Adsorbed layer on the square lattice, with V₁, V₂, V₃ and V₄

The infinite square lattice consists of the integer points (x, y), with metric R² = x² + y². Each site has an occupation n = 0 or 1, and H = Σ V nᵢnⱼ, counting each pair once, with couplings labelled by symmetry class. The particles model adatoms on the hollow sites of an fcc(100) face, ignoring any lower symmetry of the substrate.

class | R² | example | pairs per site
1 | 1 | (0,0) to (1,0) | 2
2 | 2 | (0,0) to (1,1) | 2
3 | 4 | (0,0) to (2,0) | 2
4 | 5 | (0,0) to (2,1) | 4

Bound the least energy per site E₀ at each coverage θ from 0 to 1/3, for (V₁, V₂, V₃, V₄) = (20, 13, 6, 2).

With spatial averages θ = ⟨n⟩ and P = ⟨nᵢnⱼ⟩, the energy per site is E = 2V₁P₁ + 2V₂P₂ + 2V₃P₃ + 4V₄P₄. An inequality that holds in every state of a small cluster can be averaged over all the cluster's symmetry images. That makes it a linear constraint on these moments in any configuration, periodic or not. Below, a, b, c, … are the values on a cluster's sites, in order, and brackets give the classes of their pairs. Coexisting domains of two structures attain the chord between their points (θ, E). Kanamori's method proves a chord to be E₀ by writing E minus the chord as a sum of nonnegative terms.

For (20, 13, 6, 2), E = 40P₁ + 26P₂ + 12P₃ + 8P₄. A search of periodic cells suggests these structures, with moments (θ, P₁, P₂, P₃, P₄):
I: the empty lattice; (0, 0, 0, 0, 0); E = 0
II: particles only at (0,0), with periods (2,2), (2,−2) (8-site 2√2×2√2 cell); (1/8, 0, 0, 0, 0); E = 0
III: particles only where 2x − y ≡ 0 mod 6 (6-site cell); (1/6, 0, 0, 0, 1/24); E = 1/3
IV: particles only where 2x − y ≡ 0 mod 5 (5-site √5×√5 cell); (1/5, 0, 0, 0, 1/10); E = 4/5
V: particles only where 2x + y ≡ 0 mod 4 (4-site cell); (1/4, 0, 0, 1/8, 1/8); E = 5/2
VI: particles only where x − y ≡ 0 mod 3 (3-site cell); (1/3, 0, 1/6, 0, 1/6); E = 17/3

Chord I–II is exact, as E = 40P₁ + 26P₂ + 12P₃ + 8P₄ ≥ 0.
On the 10-site cluster a (−1,0), b (0,0), c (1,0), d (2,0), e (−1,1), f (0,1), g (1,1), k (2,1), l (0,2), m (1,2), add these lines, whose means follow the arrows:
  −(b + c + e + f + g + k + l + m) → −8θ
  ab + ae + bc + bf + cd + cg + dk + ef + fg + fl + gk + gm + lm → 13P₁
  af + be + bg + cf + ck + dg + el + fm + gl + km → 10P₂
  bl + cm + eg + fk → 4P₃
  al + bk + bm + ce + cl + dm + em + kl → 8P₄
  ek − ad → 0, in a further class 6, with R² = 9
Over 2¹⁰ states the least sum is −1, so L₁ = 1 − 8θ + 13P₁ + 10P₂ + 4P₃ + 8P₄ ≥ 0.
Chord II–III is exact, as E − (8θ − 1) = L₁ + 27P₁ + 16P₂ + 8P₃ ≥ 0.
On the 7-site cluster a (0,0), b (1,0), c (2,0), d (0,1), e (1,1), f (2,1), g (1,2) [ab, ad, bc, be, cf, de, ef, eg in class 1; ae, bd, bf, ce, dg, fg in 2; ac, bg, df in 3; af, ag, cd, cg in 4], the integer N = a+b+c+d+e+f+g has ⟨N⟩ = 7θ and ⟨N²⟩ = 7θ + 16P₁ + 12P₂ + 6P₃ + 8P₄, so (N−1)(N−2) ≥ 0 gives L₂ = 1 − 7θ + 8P₁ + 6P₂ + 3P₃ + 4P₄ ≥ 0.
Chord III–IV is exact, as E − (14θ − 2) = 2L₂ + 24P₁ + 14P₂ + 6P₃ ≥ 0.
On the centred square a (0,−1), b (−1,0), c (0,0), d (1,0), e (0,1) [ac, bc, cd, ce in 1; ab, ad, be, de in 2; ae, bd in 3], N = a+b+c+d+e has ⟨N⟩ = 5θ and ⟨N²⟩ = 5θ + 8P₁ + 8P₂ + 4P₃, so (N−1)(N−2) ≥ 0 gives L₃ = 1 − 5θ + 4P₁ + 4P₂ + 2P₃ ≥ 0.
On a (0,0), b (1,0), c (2,0), d (0,1), e (1,1), f (2,1) [ab, ad, bc, be, cf, de, ef in 1; ae, bd, bf, ce in 2; ac, df in 3; af, cd in 4], N = a+b+c+d+e+f has ⟨N⟩ = 6θ and ⟨N²⟩ = 6θ + 14P₁ + 8P₂ + 4P₃ + 4P₄, so (N−1)(N−2) ≥ 0 gives L₄ = 1 − 6θ + 7P₁ + 4P₂ + 2P₃ + 2P₄ ≥ 0.
Chord IV–V is exact, as E − (34θ − 6) = 2L₃ + 4L₄ + 4P₁ + 2P₂ ≥ 0.
On the square a (0,0), b (1,0), c (0,1), d (1,1) [ab, ac, bd, cd in 1; ad, bc in 2], N = a+b+c+d has ⟨N⟩ = 4θ and ⟨N²⟩ = 4θ + 8P₁ + 4P₂, so (N−1)(N−2) ≥ 0 gives L₅ = 1 − 4θ + 4P₁ + 2P₂ ≥ 0.
Chord V–VI is exact, as E − (38θ − 7) = 2L₃ + 4L₄ + L₅ ≥ 0.

So at chemical potential μ the ground state has θ = 1/8 for 0 < μ < 8, θ = 1/6 for 8 < μ < 14, θ = 1/5 for 14 < μ < 34 and θ = 1/4 for 34 < μ < 38. A linear program at fixed θ also bounds E₀, starting from the range that the one-site moment leaves each term alone (Fréchet's inequalities). The table gives its bound at the θ of II, III, IV, V and VI as larger clusters are admitted, and the worst gap there, relative to the 35/9 by which VI beats a random arrangement with the same θ, which has E = 86/9.

θ | 1/8 | 1/6 | 1/5 | 1/4 | 1/3 | gap
each term alone (Fréchet) | 0 | 0 | 0 | 0 | 0 | 146%
plus L on ≤ 4 sites | 0 | 0 | 0 | 0 | 10/3 | 64%
plus L on ≤ 5 sites | 0 | 0 | 0 | 3/2 | 13/3 | 34%
plus L on ≤ 6 sites | 0 | 0 | 4/5 | 5/2 | 17/3 | 8.6%
plus L on ≤ 7 sites | 0 | 1/3 | 4/5 | 5/2 | 17/3 | 0
plus L on ≤ 10 sites | 0 | 1/3 | 4/5 | 5/2 | 17/3 | 0

The searches whose results were kept took 0.1 s, with candidate clusters and inequalities already listed.